Critical couplings of the tail 1/r⁴ + 4/r¹² outside a hard core, from Birman–Schwinger traces

In the continuum in three dimensions, H = −∇² − g v(r) (ħ = 1, mass ½), with v(r) = 1/r⁴ + 4/r¹² outside a hard core at r = 1, where the wavefunction vanishes. Bound states with ℓ = 0 appear at couplings g₁ < g₂ < …. Bound the first two from the sums Tₙ = Σⱼ gⱼ⁻ⁿ, then repeat for ℓ = 1 and for ℓ = 2.

Bounds are rounded outwards (lower ones down, upper ones up). Percentages come from the printed numbers.

At zero energy the decaying radial function is f/r, with f″ = −g v f and f(∞) = 1. It fits the core when the Jost function D(g) = f(1) vanishes. In f = Σ(−g)ⁿfₙ, with f₀ = 1, the step from v fₙ to fₙ₊₁ turns r^(−p) into r^(2−p)/((p − 2)(p − 1)). With D = Σ(−g)ⁿdₙ:

v f₀ = 1/r⁴ + 4/r¹²
f₁ = 1/(6r²) + 2/(55r¹⁰)
d₁ = 1/6 + 2/55 = 67/330 ≈ 0.2030303
v f₁ = 1/(6r⁶) + 116/(165r¹⁴) + 8/(55r²²)
f₂ = 1/(120r⁴) + 29/(6435r¹²) + 2/(5775r²⁰)
d₂ = 1/120 + 29/6435 + 2/5775 = 23759/1801800 ≈ 0.01318626
v f₂ = 1/(120r⁸) + 487/(12870r¹⁶) + 4138/(225225r²⁴) + 8/(5775r³²)
f₃ = 1/(5040r⁶) + 487/(2702700r¹⁴) + 2069/(56981925r²²) + 4/(2685375r³⁰)
d₃ = 1/5040 + 487/2702700 + 2069/56981925 + 4/2685375 ≈ 0.0004164022
d₄ ≈ 7.740394×10⁻⁶, d₅ ≈ 9.462308×10⁻⁸, d₆ ≈ 8.178780×10⁻¹⁰

Decimals are shown rounded, and later steps use unrounded values. D is the determinant Π(1 − g/gⱼ) of a positive kernel, so T₁ = d₁, T₂ = d₁T₁ − 2d₂, and so on by Newton's identities:

T₂ = 4489/108900 − 23759/900900 = 327/22022 ≈ 0.01484879
T₃ = 7303/2422420 − 1591853/594594000 + 176531843/141315174000 ≈ 0.001586750
T₄ ≈ 0.0003221584 − 0.0001957999 + 0.00008454226 − 0.00003096158 ≈ 0.0001799392
T₅ ≈ 0.00002069445, T₆ ≈ 2.388971×10⁻⁶

Positivity means Tₙ^(−1/n) < g₁ < Tₙ₋₁/Tₙ. By Bonferroni's inequalities, the first zero of D cut off at order n is a lower bound for odd n and an upper one for even n. A validated node count gives 8.649823 < g₁ < 8.649824, and brackets give each printed bound's relative error, from the middle of that interval.

n | Tₙ^(−1/n) | Tₙ₋₁/Tₙ | zero at order n
1 | 4.92 (43%) | none | 4.92 (43%)
2 | 8.20 (5.2%) | 13.68 (58%) | none
3 | 8.573 (0.89%) | 9.36 (8.2%) | 8.09 (6.5%)
4 | 8.634 (0.18%) | 8.82 (2.0%) | 8.739 (1.0%)
5 | 8.6462 (0.042%) | 8.696 (0.53%) | 8.6434 (0.074%)
6 | 8.64897 (0.0099%) | 8.663 (0.15%) | 8.65019 (0.0042%)

Four traces also define a 2×2 Ritz problem, (T₁ − gT₂)(T₃ − gT₄) = (T₂ − gT₃)², or g² − 84.17691g + 659.7728 = 0. Its roots G₁ ≈ 8.7468 and G₂ ≈ 75.430 give g₁ ≤ 8.747, 1.8 times closer than T₃/T₄, and g₂ ≤ 75.5. Taking G₂⁻⁴ ≈ 3.09×10⁻⁸ out of T₄ raises that trace's bound from 8.63412 to g₁ ≥ 8.63450, which removes 2.4% of its error. Taking G₁⁻² ≈ 0.013071 out of T₂ gives g₂ ≥ 23.7, which is 21% below the node count's g₂ ≈ 29.944.

For ℓ = 1, the divisor is (p − 2)(p + 1):
v f₀ = 1/r⁴ + 4/r¹²
f₁ = 1/(10r²) + 2/(65r¹⁰)
d₁ = 1/10 + 2/65 = 17/130 ≈ 0.1307692
v f₁ = 1/(10r⁶) + 28/(65r¹⁴) + 8/(65r²²)
f₂ = 1/(280r⁴) + 7/(2925r¹²) + 2/(7475r²⁰)
d₂ = 1/280 + 7/2925 + 2/7475 = 23479/3767400 ≈ 0.006232149
v f₂ = 1/(280r⁸) + 683/(40950r¹⁶) + 662/(67275r²⁴) + 8/(7475r³²)
f₃ = 1/(15120r⁶) + 683/(9746100r¹⁴) + 331/(18500625r²²) + 4/(3700125r³⁰)
d₃ = 1/15120 + 683/9746100 + 331/18500625 + 4/3700125 ≈ 0.0001551892
d₄ ≈ 2.379894×10⁻⁶
T₂ = 289/16900 − 23479/1883700 = 56767/12244050 ≈ 0.004636293
T₃ = 965039/1591726500 − 399143/489762000 + 114797959/246576330000 ≈ 0.0002568787
T₄ ≈ 0.00003359183 − 0.00002889407 + 0.00002029397 − 9.519574×10⁻⁶ ≈ 0.00001547216
Then g² − 144.8316g + 2104.932 = 0, so 15.945 ≤ g₁ ≤ 16.39 and, from T₂, 33.0 ≤ g₂ ≤ 128.5.

For ℓ = 2, the divisor is (p − 2)(p + 3):
v f₀ = 1/r⁴ + 4/r¹²
f₁ = 1/(14r²) + 2/(75r¹⁰)
d₁ = 1/14 + 2/75 = 103/1050 ≈ 0.09809524
v f₁ = 1/(14r⁶) + 164/(525r¹⁴) + 8/(75r²²)
f₂ = 1/(504r⁴) + 41/(26775r¹²) + 2/(9375r²⁰)
d₂ = 1/504 + 41/26775 + 2/9375 = 11093/2975000 ≈ 0.003728739
d₃ ≈ 0.00007713920, d₄ ≈ 1.011315×10⁻⁶
T₂ = 10609/1102500 − 11093/1487500 = 101453/46856250 ≈ 0.002165197
T₃ = 10449659/49199062500 − 1142579/3123750000 + 4079272613/17627321250000 ≈ 0.00007804151
T₄ ≈ 7.655501×10⁻⁶ − 8.073455×10⁻⁶ + 7.566989×10⁻⁶ − 4.045259×10⁻⁶ ≈ 3.103776×10⁻⁶
Then g² − 215.1296g + 4711.629 = 0, so 23.82 ≤ g₁ ≤ 24.75 and, from T₃, 43.5 ≤ g₂ ≤ 191.

In these two cases node counts give g₁ ≈ 16.018 and 23.989, and g₂ ≈ 44.149 and 60.157, so g₂/g₁ goes from 3.46 to 2.76 and 2.51. Bargmann's 1/T₁ now falls short of g₁ by 52% and 58%, and T₂^(−1/2) by 8.3% and 10%. These intervals don't order the second ℓ = 0 level and the first ℓ = 2 level, which the node count puts at g ≈ 29.944 and 23.989.